Casimir bounds for Mn₁₀ as a 10-site fragment of the triangular lattice

Sites 1, 2, 3, 8, 9, 10 are Mn⁴⁺ (s = 3/2); sites 4, 5, 6, 7 are Mn³⁺ (s = 2). H = Σ J Sᵢ·Sⱼ over 17 bonds (model values, cm⁻¹):
J = 60 on 1–4, 1–5, 6–10, 7–10
J = 20 on 1–2, 2–5, 3–4, 3–6, 4–5, 4–6, 4–7, 5–7, 5–8, 6–7, 6–9, 7–8, 9–10
Bound E₀, the lowest of its 2,560,000 energies, by splitting H into solvable pieces.

Bounds, including those in the coupled state's steps, are rounded outwards (lower ones down, upper ones up). Gaps, the slack and its shares come from the printed numbers.

If H is a sum of pieces, E₀ is at least the sum of their lowest eigenvalues. S(A) sums the spins on the sites A, so S(A)² = Σ s(s+1) + 2Σ Sᵢ·Sⱼ. Two such spins of sizes a and b, coupled to c (written a ⊗ b → c), have S(A)·S(B) = [c(c+1) − a(a+1) − b(b+1)]/2. Images are under (1 10)(2 9)(3 8)(4 7)(5 6).

Minimizing each bond, E₀ ≥ −2×20×(3/2)×(3/2 + 1) − 4×60×(3/2)×(2 + 1) − 6×20×(3/2)×(2 + 1) − 5×20×2×(2 + 1) = −2370. That would need S₄·S(1,3,5,6,7) = −2×4.5 − 3×6 = −27, below its minimum −20.

A star is a site with some of its neighbours. A linear program shares the couplings among stars:
  10 S₄·S(1,3,6,7) ≥ −10×2×(7 + 1) = −160; likewise S₇·S(4,5,8,10)
  20 S₅·S(1,2,4,8) ≥ −20×2×(13/2 + 1) = −300; likewise S₆·S(3,7,9,10)
  20 S₁·S(2,4,5) ≥ −20×(3/2)×(11/2 + 1) = −195; likewise S₁₀·S(6,7,9)
  10 S₄·S(1,3,6) ≥ −10×2×(5 + 1) = −120; likewise S₇·S(5,8,10)
  20 S₁·S(4,5) ≥ −20×(3/2)×(4 + 1) = −150; likewise S₁₀·S(6,7)
Pairs in several pieces get their full J: 2×20 + 2×10 = 60 on 1–4; 3×20 = 60 on 1–5; 2×10 = 20 on 3–4, 4–6, 4–7 (and pairs equivalent by symmetry). So E₀ ≥ −2×160 − 2×300 − 2×195 − 2×120 − 2×150 = −1850. No weights do better: ⟨Sᵢ·Sⱼ⟩ = −2.25 on 1–2, 9–10; −4.5 on 1–4, 2–5, 6–9, 7–10; −3 on 1–5, 6–10; −3.5 on 3–4, 3–6, 5–8, 7–8; −4 on 4–5, 4–6, 4–7, 5–7, 6–7 obeys all such inequalities at this energy. But it makes S(1,4,5)² = 15.75 + 2×(−4.5 − 3 − 4) = −7.25, below its minimum 0.75.

Adding triangles:
  20 S₁·S(4,5) ≥ −20×(3/2)×(4 + 1) = −150; likewise S₁₀·S(6,7)
  10 S(1,2,5)² ≥ 0; likewise S(6,9,10)²
  10 S(1,4,5)² ≥ 10×(1/2)×(3/2) = 7.5; likewise S(6,7,10)²
  10 S(3,4,6)² ≥ 10×(1/2)×(3/2) = 7.5; likewise S(5,7,8)²
  10 S₄·S(1,7) ≥ −10×2×(7/2 + 1) = −90; likewise S₇·S(4,10)
  10 S₁·S₄ ≥ −10×(3/2)×(2 + 1) = −45; likewise S₇·S₁₀
Pairs in several pieces get their full J: 2×20 + 2×10 = 60 on 1–4; 3×20 = 60 on 1–5; 2×10 = 20 on 4–7 (and pairs equivalent by symmetry). Subtract the squares' s(s+1) terms, 80×3.75 + 100×6 = 900. So E₀ ≥ −2×150 + 2×7.5 + 2×7.5 − 2×90 − 2×45 − 900 = −1440. Bicliques such as S(1,5)·S(2,4) gain nothing.

S(A)², S(B)² and S(A)·S(B) commute, so mixed pieces are solvable too, bonded or not:
  10 S₄·S(1,3,6,7) + 2 S(1,3,6,7)² is least at 2 ⊗ 5 → 3: 10×(−12) + 2×30 = −60 [2 images]
  10 S₅·S(1,2,7,8) + 2.3 S(1,2,7,8)² is least at 2 ⊗ 7/2 → 3/2: 10×(−9) + 2.3×15.75 = −53.775 [2 images]
  13.2 S₁·S(2,4,5) + 2.8 S(2,4,5)² is least at 3/2 ⊗ 7/2 → 2: 13.2×(−6.75) + 2.8×15.75 = −45 [2 images]
  −4 S₁·S(3,6,7) + 0.8 S(3,6,7)² is least at 3/2 ⊗ 7/2 → 5: −4×5.25 + 0.8×15.75 = −8.4 [2 images]
  −4.6 S(1,2)·S(7,8) + 1.1 S(1,2)² + 2.7 S(7,8)² is least at 1 ⊗ 1/2 → 3/2: −4.6×0.5 + 1.1×2 + 2.7×0.75 = 1.925 [2 images]
  −5.6 S₄·S(2,5,8) + 2.2 S(2,5,8)² is least at 2 ⊗ 2 → 4: −5.6×4 + 2.2×6 = −9.2 [2 images]
  36.8 S₁·S(4,5) + 7.2 S(4,5)² is least at 3/2 ⊗ 3 → 3/2: 36.8×(−6) + 7.2×12 = −134.4 [2 images]
  −4.4 S₂·S₈ ≥ −4.4×(3/2)×(3/2) = −9.9; likewise S₃·S₉
Pairs in several pieces get their full J: 13.2 + 4.6 + 2.2 = 20 on 1–2; 4 − 4 = 0 on 1–3, 1–6; 36.8 + 13.2 + 10 = 60 on 1–4, 1–5; 4.6 + 4 − 4 − 4.6 = 0 on 1–7; 4.6 − 4.6 = 0 on 1–8, 2–7; 5.6 − 5.6 = 0 on 2–4; 10 + 5.6 + 4.4 = 20 on 2–5; 4.6 + 4.4 − 4.4 − 4.6 = 0 on 2–8; 10 + 5.4 + 4.6 = 20 on 3–4; 10 + 4.4 + 4 + 1.6 = 20 on 3–6; 4 + 1.6 − 5.6 = 0 on 3–7; 14.4 + 5.6 + 4 + 1.6 − 5.6 = 20 on 4–5; 2×10 = 20 on 4–6, 4–7 (and pairs equivalent by symmetry). Subtract the squares' s(s+1) terms, 65.6×6 + 47.6×3.75 = 572.1. So E₀ ≥ −2×60 − 2×53.775 − 2×45 − 2×8.4 + 2×1.925 − 2×9.2 − 2×134.4 − 2×9.9 − 572.1 = −1209.6.

Any state's mean energy bounds E₀ from above. A collinear state with 4, 5, 9, 10 down frustrates 1–2, 3–6, 4–5, 6–7, 7–8, 9–10 and gives −4×180 − 3×80 − 4×60 + 2×45 + 2×60 + 2×80 = −830. In a coupled state Sᵢ acts as gᵢS(A) (projection theorem), with g = 1 at first. Joining A to B adds the energy K times the product S(A)·S(B), where K = Σ J gᵢgⱼ over the bonds between them:
  Align S(2,6) to 7/2: g = 3/7 for s = 3/2 and 4/7 for s = 2.
  Align S(3,8) to 3: g = 1/2.
  Align S(4,5) to 4: g = 1/2, inner bonds 20×4 = 80.
  S₁ with S(4,5), 3/2 ⊗ 4 → 5/2: product (8.75 − 3.75 − 20)/2 = −7.5, K = 2×60×(1/2) = 60, energy −450; g scales by (3.75 − 7.5)/8.75 = −3/7 and 10/7.
  S(2,6) with S₉, 7/2 ⊗ 3/2 → 2: product (6 − 15.75 − 3.75)/2 = −6.75, K = 20×(4/7) = 80/7, energy −540/7; g scales by (15.75 − 6.75)/6 = 3/2 and −1/2.
  S(2,6,9) with S₇, 2 ⊗ 2 → 4: product (20 − 6 − 6)/2 = 4, K = 20×(6/7) = 120/7, energy 480/7; g scales by 1/2 and 1/2.
  S(2,6,7,9) with S₁₀, 4 ⊗ 3/2 → 5/2: product (8.75 − 20 − 3.75)/2 = −7.5, K = 60×(3/7) + 60×(1/2) + 20×(−1/4) = 355/7, energy −5325/14; g scales by (20 − 7.5)/8.75 = 10/7 and −3/7.
  S(1,4,5) with S(2,6,7,9,10), 5/2 ⊗ 5/2 → 1: product (2 − 8.75 − 8.75)/2 = −7.75, K = 20×(−3/7)×(45/98) + 20×(30/49)×(5/7) + 2×20×(5/7)×(5/7) + 20×(45/98)×(5/7) = 10900/343, energy < −246.28; g scales by 1/2 and 1/2.
  S(1,2,4,5,6,7,9,10) with S(3,8), 1 ⊗ 3 → 2: product (6 − 2 − 12)/2 = −4, K = 3×20×(5/14)×(1/2) + 20×(15/49)×(1/2) = 675/49, energy −2700/49.
So E₀ ≤ 80 − 450 − 540/7 + 480/7 − 5325/14 − 246.28 − 2700/49 < −1060.3, with S = 2.

method | certified E₀ | relative gap to −1130.1
17 bonds | ≥ −2370.0 | 110%
+ 116 stars | ≥ −1850.0 | 64%
+ 8 triangles | ≥ −1440.0 | 27%
+ 7 bicliques | ≥ −1440.0 | 27%
16 pieces as above | ≥ −1209.6 | 7.0%
best mixed pieces found (0.8 s) | ≥ −1202.7 | 6.4%
SDP, ⟨O†O⟩ ≥ 0 for O linear in the spins (25 moments, <0.1 s) | ≥ −1406.9 | 24%
SDP, O quadratic (560 moments, 0.3 s) | ≥ −1150.3 | 1.8%
collinear | ≤ −830.0 | 27%
coupled | ≤ −1060.3 | 6.2%
matrix-product state (80 multiplets kept, S = 0, 2 s) | ≤ −1130.1 | 0

Uncertified ⟨Sᵢ·Sⱼ⟩, averaged over images, in the matrix-product state (coupled state in brackets): 0.62 (1.70) on 1–2, −3.56 (−3.75) on 1–4, −3.17 (−3.48) on 1–5, −2.89 (−3.20) on 2–5, −1.63 (−0.71) on 3–4, −1.81 (−0.66) on 3–6, 2.32 (3.71) on 4–5, −2.53 (−3.67) on 4–6, −4.30 (−3.95) on 4–7. The last split's slack, −1130.1 + 1209.6 = 79.5, divides among its pieces by how far their means in that state (from unrounded correlations) exceed their minima:
piece | mean | minimum | share with images
−5.6 S₄·S(2,5,8) + 2.2 S(2,5,8)² | −2.0 | −9.2 | 18%
36.8 S₁·S(4,5) + 7.2 S(4,5)² | −127.9 | −134.4 | 16%
13.2 S₁·S(2,4,5) + 2.8 S(2,4,5)² | −39.3 | −45 | 14%
−4.6 S(1,2)·S(7,8) + 1.1 S(1,2)² + 2.7 S(7,8)² | 7.1 | 1.925 | 13%
10 S₅·S(1,2,7,8) + 2.3 S(1,2,7,8)² | −48.8 | −53.775 | 13%
−4 S₁·S(3,6,7) + 0.8 S(3,6,7)² | −3.6 | −8.4 | 12%
10 S₄·S(1,3,6,7) + 2 S(1,3,6,7)² | −55.7 | −60 | 11%
−4.4 S₂·S₈ | −8.7 | −9.9 | 3%